Weighted clusters for the transverse-field Ising ferromagnet on the stacked checkerboard lattice, J = (−1, −1, −1), h = 6

Spins 1/2 with Pauli matrices X, Y, Z sit on the infinite stacked checkerboard lattice (identical layers directly above each other). Its 3D cell has two sites (A1, A2), and A2(1,0,0) is A2 shifted by (1,0,0) cells. Each cell's eight bonds form three symmetry classes:
class 1, J₁ = −1: A1–A2, A1–A2(1,0,0), A1–A2(0,1,0), A1–A2(1,1,0) (in a layer, making sheets)
class 2, J₂ = −1: A1–A1(0,1,0), A2–A2(1,0,0) (in a layer, making chains)
class 3, J₃ = −1: A1–A1(0,0,1), A2–A2(0,0,1) (between layers, making chains)
H = Σ J ZᵢZⱼ − h Σ Xᵢ counts each bond once, with h = 6. Bound the ground-state energy per site, e.

Bounds are rounded outwards (lower ones down, upper ones up), and a tiny safety margin can shift even round values. Unless stated otherwise, gaps and percentages come from the printed numbers.

Let z₁, z₂, z₃ be the means of ⟨ZZ⟩ over each class and x that of ⟨X⟩ over the sites. Then e = −2z₁ − z₂ − z₃ − 6x. A site's X term anticommutes with its half of its bonds, of norm 4. Their squares add, so e ≥ −√(6² + 4²) ≥ −7.2112.

Any state bounds e from above. These repeat a unit along the given cell vectors, perhaps with commuting or disjoint gates on top, so that interval arithmetic can evaluate them on the infinite lattice.
optimized unit | repeated by | e ≤
two unentangled spins | (1,0,0) (0,1,0) (0,0,1) | −6.25 + 10⁻⁶
two spins with 8 commuting gates exp(−iθSᶻSᶻ), one a bond, in local axes | (1,0,0) (0,1,0) (0,0,1) | −6.2995
one 16-site cluster | (1,1,0) (1,−1,2) (1,−1,−2) | −6.2772
one 16-site cluster joined by four 4-site gates | (1,1,0) (1,−1,2) (1,−1,−2) | −6.2988

For Anderson's cluster bound, spread one cell's total couplings, −4 for z₁, −2 for z₂, −2 for z₃ and −12 for x, over the matching terms in a cluster, to make an operator W. Averaged over its symmetry copies, ⟨W⟩ = 2e in the ground state, so e ≥ λ/2 for its lowest eigenvalue λ. The weights can be tuned, and other terms added with weights that cancel over equivalent places, since neither changes that average. These are five of 36 clusters tried with tuned weights, each the best trade-off of bound and simplicity in its size range, except III, picked as a weaker contrast:
I, a triangle with three of its 16 neighbours: A1, A2, A1(0,−1,0), A2(1,0,0), A2(0,0,1), A2(0,0,−1)
II, a triangle with five of its 16 neighbours: A1, A2, A1(0,−1,0), A2(1,0,0), A1(−1,0,0), A1(−1,−1,0), A2(0,0,1), A2(0,0,−1)
III, a square with four of its 20 neighbours: A1, A1(0,1,0), A1(0,1,1), A1(0,0,1), A2(0,1,0), A2(1,1,0), A2(0,1,1), A2(1,1,1)
IV, A1 with its eight neighbours and two further sites: A1, A1(0,0,1), A1(0,0,−1), A1(0,1,0), A1(0,−1,0), A2, A2(1,0,0), A2(0,1,0), A2(1,1,0), A1(1,0,0), A1(−1,0,0)
V, a class-3 bond with twelve of its 14 neighbours: A1, A1(0,0,1), A1(0,1,0), A1(0,−1,0), A1(0,1,1), A1(0,−1,1), A2, A2(1,0,0), A2(0,1,0), A2(0,0,1), A2(1,1,0), A2(1,0,1), A2(0,1,1), A2(1,1,1)

The table has certified lower bounds on e, with the number of free weights in brackets. The gap is from a row's best bound to the best trial state's energy, relative to that energy's magnitude, 6.2995.
cluster | sites | bonds by class | equal weights | tuned weights | added pair terms | added three-site terms | gap | seconds
I | 6 | 4+2+2 | −6.7682 | −6.5427 (5) | −6.5426 (9) | −6.5426 (21) | 3.9% | 0.4
II | 8 | 6+3+2 | −6.7117 | −6.4588 (8) | −6.4584 (19) | −6.4583 (68) | 2.5% | 2
III | 8 | 8+4+4 | −6.5156 | none free | none free | none free | 3.4% | 0.2
IV | 11 | 12+4+2 | −6.6668 | −6.4062 (7) | −6.3967 (22) | −6.3964 (88) | 1.5% | 15
V | 14 | 16+8+7 | −6.4676 | −6.3921 (6) | −6.3870 (20) | not run | 1.4% | 28
On V, tuned weights close 45% of the gap from −6.4676 and added pair terms 3.0%.

Number the sites of IV from 1 to 11. Each row's terms share its weight evenly.
for | terms | equal weight | mean in a ground state of that W | tuned weight
z₁ | 1–6, 1–7, 1–8, 1–9 | −4/3 | 0.441 | −3.6
z₁ | 4–8, 4–9, 5–6, 5–7 | −4/3 | 0.363 | −0.1
z₁ | 6–11, 7–10, 8–11, 9–10 | −4/3 | 0.238 | −0.3
z₂ | 1–4, 1–5 | −1 | 0.455 | −1.9
z₂ | 6–7, 8–9 | −1 | 0.398 | −0.1
z₃ | 1–2, 1–3 | −2 | 0.531 | −2
x | 1 | −12/11 | 0.577 | −6.7
x | 2, 3 | −24/11 | 0.835 | −1.2
x | 4, 5 | −24/11 | 0.850 | −1.2
x | 6, 7, 8, 9 | −48/11 | 0.837 | −2.8
x | 10, 11 | −24/11 | 0.950 | −0.1
Equal weights let x be 0.577 on site 1 but 0.950 on the equivalent site 10. Tuning gives these two terms the weights −6.7 and −0.050, and both means become 0.841 in a mixture of the tuned W's lowest states. With these rounded weights, interval Cholesky factorization proves W ≥ −12.8132, so e ≥ −6.4066. The table's −6.4062 comes from a separate certificate, with the weights tuned to seven decimals.

That optimum still tells apart operators that the lattice makes equivalent. Added terms equalize the sets (a) and (b) in turn, each the best of up to four tried, using two of the 15 further free weights.
set | added terms | mean just before its turn | weight
(a) | Z₁Z₁₀, Z₁Z₁₁ | 0.260 | −0.9
(a) | Z₆Z₈, Z₇Z₉ | 0.324 | 0.9
(b) | Y₁Y₁₀, Y₁Y₁₁ | −0.016 | −0.5
(b) | Y₆Y₈, Y₇Y₉ | 0.004 | 0.5
The eleven earlier weights are now −4, 0, 0, −2, 0, −2, −7.8, −1.3, −1.3, −1.2, −0.4. With this rounding, W ≥ −12.7999, so e ≥ −6.4000, a gain of 0.0066. With unrounded weights, the two steps bring 70% and 30% of the gain. The table's −6.3967 comes from a separate certificate, with all 22 free weights tuned to seven decimals.

The best lower bound is the table's entry for V with added pair terms, whose certificate isn't printed. So −6.3870 ≤ e ≤ −6.2995, which is 0.0495 to 0.1370 below the unentangled state's −6.25. Quantum Monte Carlo on 1280 sites at temperature 1/10 gives an uncertified −6.3063 ± 0.0016, 92% of the way from the lower bound to the upper.
uncertified mean | optimum of cluster V | best trial state | difference × coefficient in e
z₁ | 0.3228 | 0.3979 | −0.1502
z₂ | 0.3228 | 0.3979 | −0.0751
z₃ | 0.3421 | 0.3939 | −0.0518
x | 0.8461 | 0.7853 | 0.3648
The last column adds up to 0.0877, which differs from cluster V's gap of 0.0875 owing to rounding.

Retuning cluster IV, without added terms, at other values of h gives these bounds, beside its uncertified means:
h | e ≥ | z₁ | z₂ | z₃ | x
0 | −4.0001 | 1.00 | 1.00 | 1.00 | 0.00
2 | −4.2511 | 0.94 | 0.94 | 0.94 | 0.25
4 | −5.0215 | 0.73 | 0.73 | 0.73 | 0.53
8 | −8.2235 | 0.15 | 0.16 | 0.16 | 0.95
10 | −10.1537 | 0.10 | 0.10 | 0.10 | 0.98
14 | −14.0949 | 0.05 | 0.06 | 0.06 | 0.99
Used as a trial state at another h, the original ground state has energy e + (−x)(h − 6), which can't be below that row's bound. Since e ≤ −6.2995, h = 8 gives x ≤ (−8.2235 + 6.2995)/(−2) ≤ 0.962 and h = 4 gives x ≥ (−5.0215 + 6.2995)/2 ≥ 0.639.